The mixture A₅B₂C in a two-dimensional trap, with Gaussian forces

Five bosons A of mass 6, two bosons B of mass 1 and one particle C of mass 3 move in ℝ², each with p²/2m + ½mx² (ħ = ω = 1). A pair at distance r has V = −exp(−r²/2.25) for AA, V = exp(−r²/2.25) for AB, V = 2 exp(−r²/2.25) for AC, V = 0.5 exp(−r²/2.25) for BB and V = −1.5 exp(−r²/2.25) for BC. E is the ground-state energy.

Bounds, including those on the pairs' levels, are rounded outwards (lower ones down, upper ones up). The gap and percentages come from the printed numbers.

The total mass is 30 + 2 + 3 = 35. Post's identity makes H − 1 a sum of pair terms ½wp² + ½kr² + V, with k = mm′/35 and w = (m + m′)²/(35mm′). Bazley's projection certifies their levels.
pair | number | k | w | √(wk) | first order | level ≥
AA | 10 | 36/35 | 4/35 | 0.3429 | 0.3429 − 0.8710 | −0.5431
AB | 10 | 6/35 | 7/30 | 0.2000 | 0.2000 + 0.6585 | 0.6668
AC | 5 | 18/35 | 9/70 | 0.2571 | 0.2571 + 1.6364 | 1.4809
BB | 1 | 1/35 | 4/35 | 0.05714 | 0.0571 + 0.2647 | 0.1809
BC | 2 | 3/35 | 16/105 | 0.1143 | 0.1143 − 0.9419 | −1.0671
So E ≥ 1 − 10 × 0.5431 + 10 × 0.6668 + 5 × 1.4809 + 0.1809 − 2 × 1.0671 = 7.6882.

The internal kinetic energy of A₅ and B₂ can be reshared, since any normalized mix of pᵢ − P/N, pⱼ − P′/N′ and two species' relative momentum is conjugate to r, with P and P′ their total momenta. A share s from N bosons of total mass M gives like pairs w = 4s/M, and n unlike pairs √w = Σ√(s(N − 1)²/Mn) + √((M + M′)²/35MM′n). A gives 0.957 (was 6/7) to AA, 0.019 (was 2/35) to AB and 0.024 (was 3/35) to AC; B gives 0.318 (was 6/7) to AB, 0.041 (was 2/35) to BB and 0.641 (was 3/35) to BC (0.65 s to optimize).
pair | w, rounded down | √(wk) | first order | level ≥
AA | 0.957 × 2/15 ≥ 0.12760 | 0.3623 | 0.3623 − 0.8646 | −0.5178
AB | [√(0.019 × 4/75) + √(0.318 × 1/20) + √(128/2625)]² ≥ 0.14345 | 0.1568 | 0.1568 + 0.7110 | 0.6378
AC | [√(0.024 × 8/75) + √(121/1750)]² ≥ 0.098311 | 0.2249 | 0.2249 + 1.6746 | 1.4601
BB | 0.041 × 2 ≥ 0.082000 | 0.04840 | 0.0484 + 0.2852 | 0.1725
BC | [√(0.641 × 1/4) + √(5/84)]² ≥ 0.41510 | 0.1886 | 0.1886 − 0.7583 | −0.8198
Now E ≥ 1 − 10 × 0.5178 + 10 × 0.6378 + 5 × 1.4601 + 0.1725 − 2 × 0.8198 = 8.0334.

From above take exp(−½Σar²), with a = 1.4 for AA, 0.023 for AB, 0.07 for AC, 0.025 for BB and 0.5 for BC. A pair has ⟨r²⟩ = R and ⟨exp(−r²/2.25)⟩ = (1 + R/2.25)^(−1), where R is its resistance in a network of conductances a. Modes within A have stiffness 5 × 1.4 + 2 × 0.023 + 1 × 0.07 = 7.116 and within B have stiffness 5 × 0.023 + 2 × 0.025 + 1 × 0.5 = 0.665. Energies are rounded up.
pair | R | (1/2)a(1/m + 1/m′) | (1/2)kR | ⟨V⟩ | all such pairs
AA | 2/7.116 ≈ 0.2811 | 0.2334 | 0.1446 | −0.8889 | −5.1090
AB | (4/5)/7.116 + (1/2)/0.665 + 1/0.48926 ≈ 2.9082 | 0.0135 | 0.2493 | 0.4362 | 6.9900
AC | (4/5)/7.116 + 1/0.5370 ≈ 1.9746 | 0.0175 | 0.5078 | 1.0652 | 7.9525
BB | 2/0.665 ≈ 3.008 | 0.0250 | 0.0430 | 0.2140 | 0.2820
BC | (1/2)/0.665 + 1/1.139 ≈ 1.630 | 0.3334 | 0.0699 | −0.8698 | −0.9330
With the centre of mass, E ≤ 10.1825.

So 8.0334 ≤ E ≤ 10.1825. The gap 2.1491 is 10% of the trial state's Σ|⟨V⟩| = 20.5, and resharing closed 14% of Post's. Gaussians of the unrounded widths overshoot the reshared levels by totals of 0.0050 for AA, 0.7236 for AB, 0.6890 for AC, 0.0981 for BB and 0.2945 for BC, leaving 0.3389 for the trial state's extra kinetic energy and rounding. Repulsion wins, as E is above the free 8.

Changing only AB gives:
V for AB | A's share to AB | Post | reshared | upper
−exp(−r²/2.25) | 0.139 | −4.432 | −4.273 | −2.505
0.5 exp(−r²/2.25) | 0.01 | 5.883 | 6.288 | 7.773
2 exp(−r²/2.25) | 0.034 | 9.471 | 9.718 | 13.933